Sums of squares for a spin-½ chain with YXY, YY, ZZ and Z terms

Each site n ∈ ℤ has a spin ½, with Pauli matrices Xₙ, Yₙ, Zₙ, and

H = Σₙ [YₙXₙ₊₁Yₙ₊₂ + 1.5 YₙYₙ₊₁ − 1.5 ZₙZₙ₊₁ − 0.5 Zₙ].

Bound the ground-state energy per site, e, by writing H as a constant plus squares.

Bounds are rounded outwards (lower ones down, upper ones up), but values after ≈ are rounded to the nearest. Gaps come from the printed numbers.

Term by term, e ≥ −4.5. Anticommuting terms do better: (Y₁X₂Y₃ + 1.5Y₂Y₃ − 1.5Z₃Z₄)² = 5.5, which leaves −0.5Z₁, so e ≥ −0.5 − √5.5 ≥ −2.846.

A square A†A has a nonnegative mean, and a Pauli string's lies in [−1, 1]. Write ≃ for equality once summed over translates.
A = 6 − 2Z₃ + 3Y₂Y₃ − 3Z₃Z₄ + 2Y₁X₂Y₃ has A†A = 62 − 24Z₃ + 12Z₄ + 36Y₂Y₃ − 36Z₃Z₄ + 24Y₁X₂Y₃ ≃ 62 − 12Z₁ + 36Y₁Y₂ − 36Z₁Z₂ + 24Y₁X₂Y₃.
The summand of H is then ≃ (1/24) A†A − 31/12, so e ≥ −31/12 ≈ −2.5833.

Matrix-product states of bond dimension χ give e ≤ −2.387 (χ = 2), −2.3960 (χ = 4), −2.39679 (χ = 8) and −2.3968 (χ = 16 to 32). The best product state found has −2.0000, which puts the correlation energy at about 0.3968. Gaps to −2.3968 below are fractions of that.

A semidefinite program finds the best squares built from all strings, of limited length, in a window of sites, with leftover terms of H bounded by their size:

most factors | most sites spanned | window | strings | e ≥ | gap | time
1 | 1 | 4 | 13 | −4.05701 | 418% | 0.02 s
1 | 1 | 12 | 37 | −4.052 | 417% | 0.04 s
2 | 2 | 4 | 40 | −2.457 | 15% | 0.04 s
2 | 2 | 10 | 112 | −2.427 | 7.6% | 0.5 s
2 | 3 | 6 | 100 | −2.415 | 4.6% | 0.3 s
3 | 3 | 4 | 112 | −2.452 | 14% | 0.2 s
3 | 3 | 6 | 208 | −2.4039 | 1.8% | 4 s
2 | 3 | 10 | 184 | −2.4068 | 2.5% | 3 s

So −2.4039 ≤ e ≤ −2.3968. The lower bound comes from the row (3, 3, 6), by a separate certificate that is not printed. The row (2, 3, 6) falls from −2.415 to −2.424 when the squares may not use Yₙ anywhere, −2.421 without Zₙ, −2.420 without Xₙ, −2.418 without YₙYₙ₊₁, −2.41701 without ZₙYₙ₊₁, −2.41701 without YₙZₙ₊₁, −2.417 without ZₙXₙ₊₁ and −2.417 without XₙZₙ₊₁. Other strings, which it uses no more than these, were not tested.

uncertified mean | best row's optimum | trial state
YₙXₙ₊₁Yₙ₊₂ | −0.242 | −0.223
YₙYₙ₊₁ | −0.389 | −0.381
ZₙZₙ₊₁ | 0.804 | 0.813
Zₙ | 0.746 | 0.764